From D towards DQG, one inequality at a time: SNO⁺, (8e, 6o)

The model geometry is linear, with these bond lengths in Å: N–O 1.13; N–S 1.49. H is the Coulomb Hamiltonian of 8 electrons in the 6 natural orbitals of a ¹A₁ CASSCF/cc-pVDZ solution, with 11 inner orbitals (9 a₁, 1 b₁, 1 b₂) kept full. This finite model is defined by its integrals in double precision, and its lower bounds say nothing about the continuum.

Orbitals (C2v labels; main atomic weights):
1 (b₁), 2 (b₂): π(N–O, N–S); N 2p 57%, O 2p 24%
3 (b₁), 4 (b₂): nonbonding π; S 3p 50%, O 2p 48%
5 (b₁), 6 (b₂): π*(N–O, N–S); N 2p 43%, S 3p 29%

The determinant Φ with occupations |222200⟩ lies at −526.4091 hartree. E is H's lowest singlet eigenvalue, in millihartree (mEh) from there, and −E will be called the correlation energy. Starting from the D lower bound, how much does each short violated inequality of type Q or G buy?

Energy bounds are rounded outwards (lower ones down, upper ones up). The gaps and percentages that follow come from the printed numbers.

⟨H⟩ is linear in the one- and two-electron density matrices (the moments), so its minimum under conditions that every state obeys is a lower bound, here certified in interval arithmetic. The minimizing moments are called the optimum. With annihilators a, occupations n = a†a and their total N, ⟨B†B⟩ ≥ 0 for any linear combination B of monomials aa (D), a†a† (Q) or a†a (G). The moments are spin-invariant, and obey the sum rules ⟨X(N − 8)⟩ = ⟨XS_z⟩ = 0 for X = 1 or a†a.

Full CI (57 ¹A₁ functions) gives a state Ψ with the leading weights |222200⟩ 0.878, |221111⟩ 0.040, |220220⟩ 0.020, |222002⟩ 0.020, |112211⟩ 0.013, |022220⟩ 0.0071 and occupations 1.965, 1.965, 1.906, 1.906, 0.129, 0.129. Ψ proves E ≤ −136.99 and is numerically exact, so a lower bound's gap to that is its own slack. D gives E ≥ −3885.3, a gap of 2736% of the correlation energy, and DQG gives E ≥ −146.22 (6.7%, in 0.04 s). Each step below finds a few monomials that expose a violation in the last optimum, imposes the condition on all their combinations (a small block of its matrix), and minimizes again. Progress is given as a share of the way from D to DQG. Moments are uncertified, and those of the D optimum include the occupations 1.790, 1.790, 1.727, 1.727, 0.483, 0.483.

Step 1. The optimum violates G on orbitals 3, 4 [nonbonding π]. For B = a†₃↑a₄↑, B†B = (1−n₃↑)n₄↑ = n₄↑ − n₃↑n₄↑ has the mean 0.036 in Ψ, but −1.710 in that optimum. Then E ≥ −3869.2, up by 16.1, and 0.4% of the way.

Step 2. The optimum violates G on orbitals 1, 2 [π(N–O, N–S)] and 3, 4 [nonbonding π]. Take B₁ = a†₁↑a₂↑ and B₂ = a†₄↑a₃↑.
rounded mean of | Ψ | after step 1
B₁†B₁ = (1−n₁↑)n₂↑ = n₂↑ − n₁↑n₂↑ | 0.014 | 0.056
B₂†B₂ = n₃↑(1−n₄↑) = n₃↑ − n₃↑n₄↑ | 0.036 | −0.240
B₁†B₂ = a†₂↑a₁↑a†₄↑a₃↑ = a†₂↑a†₄↑a₃↑a₁↑ | 0.000 | −1.338
The last column's −0.240 for B₂ is already impossible, and the cross term makes it worse. For B = B₁ + B₂, ⟨B†B⟩ = 0.056 − 0.240 − 2×1.338 = −2.860, against 0.050 in Ψ. Then E ≥ −3868.7, up by 0.5, and 0.4% of the way.

Step 3. The optimum violates G on orbitals 1, 2 [π(N–O, N–S)] and 3, 4 [nonbonding π]. Take B₁ = a†₁↑a₂↓ and B₂ = a†₃↑a₄↓.
rounded mean of | Ψ | after step 2
B₁†B₁ = (1−n₁↑)n₂↓ = n₂↓ − n₁↑n₂↓ | 0.013 | 0.162
B₂†B₂ = (1−n₃↑)n₄↓ = n₄↓ − n₃↑n₄↓ | 0.032 | 0.134
B₁†B₂ = a†₂↓a₁↑a†₃↑a₄↓ = a†₂↓a†₃↑a₄↓a₁↑ | −0.002 | 2.066
In the last column the cross term's size exceeds the Cauchy–Schwarz limit √(0.162×0.134) = 0.147. For B = B₁ − B₂, ⟨B†B⟩ = 0.162 + 0.134 − 2×2.066 = −3.836, against 0.049 in Ψ. Then E ≥ −3858.0, up by 10.7, and 0.7% of the way.

Step 4. The optimum violates G on orbitals 2 [π(N–O, N–S)] and 4 [nonbonding π]. Take B₁ = a†₂↑a₄↑ and B₂ = a†₄↓a₂↓.
rounded mean of | Ψ | after step 3
B₁†B₁ = (1−n₂↑)n₄↑ = n₄↑ − n₂↑n₄↑ | 0.017 | −0.268
B₂†B₂ = n₂↓(1−n₄↓) = n₂↓ − n₂↓n₄↓ | 0.047 | −0.348
B₁†B₂ = a†₄↑a₂↑a†₄↓a₂↓ = a†₄↑a†₄↓a₂↓a₂↑ | 0.012 | −1.588
The last column's −0.348 for B₂ is already impossible, and the cross term makes it worse. For B = B₁ + B₂, ⟨B†B⟩ = −0.268 − 0.348 − 2×1.588 = −3.792, against 0.088 in Ψ. Then E ≥ −3818.9, up by 39.1, and 1.8% of the way.

Step 5. The optimum violates G on orbitals 1 [π(N–O, N–S)] and 3 [nonbonding π]. Take B₁ = a†₁↑a₃↓ and B₂ = a†₃↑a₁↓.
rounded mean of | Ψ | after step 4
B₁†B₁ = (1−n₁↑)n₃↓ = n₃↓ − n₁↑n₃↓ | 0.015 | −0.267
B₂†B₂ = n₁↓(1−n₃↑) = n₁↓ − n₁↓n₃↑ | 0.045 | −0.744
B₁†B₂ = a†₃↓a₁↑a†₃↑a₁↓ = −a†₃↑a†₃↓a₁↓a₁↑ | −0.012 | 3.729
The last column's −0.744 for B₂ is already impossible, and the cross term makes it worse. For B = B₁ − B₂, ⟨B†B⟩ = −0.267 − 0.744 − 2×3.729 = −8.469, against 0.084 in Ψ. Then E ≥ −3408.2, up by 410.7, and 13% of the way.

Step 6. The optimum violates G on orbitals 2 [π(N–O, N–S)] and 3 [nonbonding π]. For B = a†₂↑a₃↓, B†B = (1−n₂↑)n₃↓ = n₃↓ − n₂↑n₃↓ has the mean 0.015 in Ψ, but −1.025 in that optimum. Then E ≥ −3386.3, up by 21.9, and 13% of the way.

Step 7. The optimum violates G on orbitals 3, 4 [nonbonding π]. Take B₁ = a†₃↑a₄↑ and B₂ = a†₄↓a₃↓.
rounded mean of | Ψ | after step 6
B₁†B₁ = (1−n₃↑)n₄↑ = n₄↑ − n₃↑n₄↑ | 0.036 | 0.060
B₂†B₂ = n₃↓(1−n₄↓) = n₃↓ − n₃↓n₄↓ | 0.036 | 0.000
B₁†B₂ = a†₄↑a₃↑a†₄↓a₃↓ = a†₄↑a†₄↓a₃↓a₃↑ | 0.004 | −1.682
In the last column B₂ has a mean square of about zero, which by Cauchy–Schwarz leaves no room for such a cross term. For B = B₁ + B₂, ⟨B†B⟩ = 0.060 + 0.000 − 2×1.682 = −3.304, against 0.080 in Ψ. Then E ≥ −3382.3, up by 4.0, and 13% of the way.

Step 8. The optimum violates G on orbitals 2 [π(N–O, N–S)], 3, 4 [nonbonding π] and 5 [π*(N–O, N–S)]. Take B₁ = a†₂↑a₅↑ and B₂ = a†₄↑a₃↑.
rounded mean of | Ψ | after step 7
B₁†B₁ = (1−n₂↑)n₅↑ = n₅↑ − n₂↑n₅↑ | 0.005 | 0.090
B₂†B₂ = n₃↑(1−n₄↑) = n₃↑ − n₃↑n₄↑ | 0.036 | 0.000
B₁†B₂ = a†₅↑a₂↑a†₄↑a₃↑ = −a†₄↑a†₅↑a₃↑a₂↑ | 0.007 | 1.074
In the last column B₂ has a mean square of about zero, which by Cauchy–Schwarz leaves no room for such a cross term. For B = B₁ − B₂, ⟨B†B⟩ = 0.090 + 0.000 − 2×1.074 = −2.058, against 0.027 in Ψ. Then E ≥ −3262.4, up by 119.9, and 17% of the way.

Step 9. The optimum violates G on orbitals 3, 4 [nonbonding π]. Take B₁ = a†₃↑a₃↓ and B₂ = a†₄↑a₄↓.
rounded mean of | Ψ | after step 8
B₁†B₁ = (1−n₃↑)n₃↓ = n₃↓ − n₃↑n₃↓ | 0.024 | −0.178
B₂†B₂ = (1−n₄↑)n₄↓ = n₄↓ − n₄↑n₄↓ | 0.024 | −0.223
B₁†B₂ = a†₃↓a₃↑a†₄↑a₄↓ = a†₃↓a†₄↑a₄↓a₃↑ | −0.004 | −0.623
The last column's −0.223 for B₂ is already impossible, and the cross term makes it worse. For B = B₁ + B₂, ⟨B†B⟩ = −0.178 − 0.223 − 2×0.623 = −1.647, against 0.040 in Ψ. Then E ≥ −3257.7, up by 4.7, and 17% of the way.

Step 10. The optimum violates G on orbitals 1 [π(N–O, N–S)], 3, 4 [nonbonding π] and 6 [π*(N–O, N–S)]. Take B₁ = a†₃↑a₁↑ and B₂ = a†₄↓a₆↓.
rounded mean of | Ψ | after step 9
B₁†B₁ = n₁↑(1−n₃↑) = n₁↑ − n₁↑n₃↑ | 0.047 | 0.168
B₂†B₂ = (1−n₄↓)n₆↓ = n₆↓ − n₄↓n₆↓ | 0.046 | −0.170
B₁†B₂ = a†₁↑a₃↑a†₄↓a₆↓ = a†₁↑a†₄↓a₆↓a₃↑ | −0.007 | −0.771
The last column's −0.170 for B₂ is already impossible, and the cross term makes it worse. For B = B₁ + B₂, ⟨B†B⟩ = 0.168 − 0.170 − 2×0.771 = −1.544, against 0.079 in Ψ. Then E ≥ −3189.0, up by 68.7, and 19% of the way.

Some later steps, taken in the same way:
step | type | the block's lowest eigenvalue | E ≥ | of the way | gap over −E
15 | G | −0.88 | −2923.8 | 26% | 2034%
20 | Q | −0.43 | −2715.1 | 31% | 1882%
30 | Q | −0.32 | −2502.6 | 37% | 1727%
40 | Q | −0.30 | −2320.5 | 42% | 1594%

At step 10, withdrawing the block of step 1, 2, 3, 4, 5, 6, 7, 8, 9 or 10 would cost under 0.1, 1.8, 484.5, 367.3, 115.5, 26.2, 1.9, 84.9, 37.2 or 68.7 mEh. After step 40, the whole matrices still have an eigenvalue of −1.3 in Q and −4.0 in G.